Free energy of a spin-5/2 Heisenberg cluster on an open chain of 4

Quantum spins a, b, c, d of size 5/2 have H = ΣJ S·S′ = a·b + b·c + c·d. With ħ and Boltzmann's constant 1, bound F = −T ln Z at T = 8.

Bounds are rounded outwards (lower ones down, upper ones up), and the gaps between them come from the printed numbers.

There are 6⁴ = 1296 states. With X = S(S + 1) = 35/4, the means mₙ of Hⁿ over them are m₁ = 0, m₂ = ΣJ²XX′/3 = (3×(35/4)²)/3 = 1225/16 and, with no triangles, m₃ = −ΣJ³XX′/6 = −(3×(35/4)²)/6 = −1225/32. Exact integer traces give the next ones as 33881785/2304, −55354075/2304.

Adding angular momenta, b·(a + c) ≥ −15 and c·d ≥ −35/4, so H ≥ −95/4. Parallel spins give the ceiling 75/4.

Z/1296 is the mean over the spectrum of φ(x) = exp(−(1/8)x), whose derivatives alternate in sign. A Gauss, Radau or Lobatto rule replaces the spectrum by a few weighted nodes with the same first K moments. It fixes none, one or both of those two ends as nodes, and the others are the roots of an orthogonal polynomial. By Hermite's remainder it overestimates Z if it has a node at −95/4, and otherwise underestimates it.
K = 2: Radau gives (49/410) φ(−95/4) + (361/410) φ(245/76) ≈ 2.327 + 0.588, so F ≥ −65.896.
   Radau gives (225/274) φ(−49/12) + (49/274) φ(75/4) ≈ 1.3681 + 0.0172, so F ≤ −59.943.
K = 3: Lobatto gives 0.06089 φ(−95/4) + 0.8211 φ(−441/472) + 0.1180 φ(75/4) ≈ 1.1854 + 0.9228 + 0.0113, so F ≥ −63.346.
   Gauss, from the roots of 16x² + 8x − 1225, gives 0.48572 φ((−1 − √1226)/4) + 0.5143 φ((−1 + √1226)/4) ≈ 1.4968 + 0.1777, so F ≤ −61.460.
K = 4: Radau, from the roots of 547920x² − 2879584x − 31784095, gives 0.02941 φ(−95/4) + 0.60023 φ(−5.4292) + 0.37036 φ(10.685) ≈ 0.5725 + 1.1832 + 0.0974, so F ≥ −62.272.
   Radau, from the roots of 65520x² + 530688x − 2983169, gives 0.306980 φ(−11.9195) + 0.62525 φ(3.8199) + 0.06777 φ(75/4) ≈ 1.3620 + 0.3879 + 0.0065, so F ≤ −61.842.
K = 5: Lobatto, from the roots of x² + 2.505753x − 50.75715, gives 0.0171254 φ(−95/4) + 0.423974 φ(−8.48661) + 0.50705 φ(5.9809) + 0.05185 φ(75/4) ≈ 0.33339 + 1.22476 + 0.24009 + 0.00498, so F ≥ −62.053.
   Gauss, from the roots of x³ + 1.55716x² − 191.295x − 80.9392, gives 0.18276 φ(−14.427) + 0.5998 φ(−0.4221) + 0.2174 φ(13.29) ≈ 1.1094 + 0.6323 + 0.0413, so F ≤ −61.962.
K = 6: Radau, from the roots of x³ − 5.787x² − 152.7x + 345.1, gives 0.01074 φ(−95/4) + 0.28953 φ(−10.981) + 0.5449 φ(2.150) + 0.1548 φ(14.62) ≈ 0.2091 + 1.1424 + 0.4165 + 0.0249, so F ≥ −62.007.
   Radau, from the roots of x³ + 11.74723x² − 108.7592x − 544.8996, gives 0.1105582 φ(−16.35934) + 0.4962 φ(−3.909) + 0.35438 φ(8.5210) + 0.03886 φ(75/4) ≈ 0.8545 + 0.8088 + 0.1221 + 0.0037, so F ≤ −61.990.

Twenty traces took 0.6 s. Gaps are relative to −T ln 1296 − F, which is 4.66 at the last row's midpoint.
K | F ≥ | F ≤ | gap
6 | −62.007 | −61.990 | 0.36%
7 | −61.9982 | −61.9955 | 0.058%
8 | −61.99685 | −61.99646 | 0.0084%
9 | −61.996650 | −61.996600 | 0.0011%
10 | −61.9966260 | −61.9966200 | 0.00013%
11 | −61.99662280 | −61.99662216 | 1.4×10⁻⁵%
For the lower bound at K = 6, the bond-by-bond floor −105/4 gives −62.011, and the floor −22.77 from a certified diagonalization gives −62.006.

Lieb's coherent-state bounds put Z/1296 between those of classical spins of lengths S and S + 1. On this tree they are products of sinh(u)/u over bonds, where u is |J|/T times the two lengths. The shorter spins have u = 25/32 (×3) and the longer ones 49/32 (×3), so −66.08 ≤ F ≤ −59.72.

The susceptibility has χT = tr M²e^(−H/T)/Z, with M = ΣSᶻ. The same rules bound that trace, on the spectrum weighted by M², and it is divided by the opposite bound on Z. The mean of M² over all states is ΣX/3 = 35/3, that of M²H is (2/9)ΣJXX′ = 1225/24, and higher powers of H give 57575/54, 34996535/3456, 4514868575/20736. With K = 12:
T | F ≥ | F ≤ | χT ≥ | χT ≤
32 | −230.545 | −230.544 | 10.160 | 10.161
16 | −117.061 | −117.060 | 8.845 | 8.846
8 | −61.997 | −61.996 | 6.770 | 6.771
4 | −37.130 | −37.129 | 4.279 | 4.280
2 | −27.50 | −27.47 | 2.24 | 2.33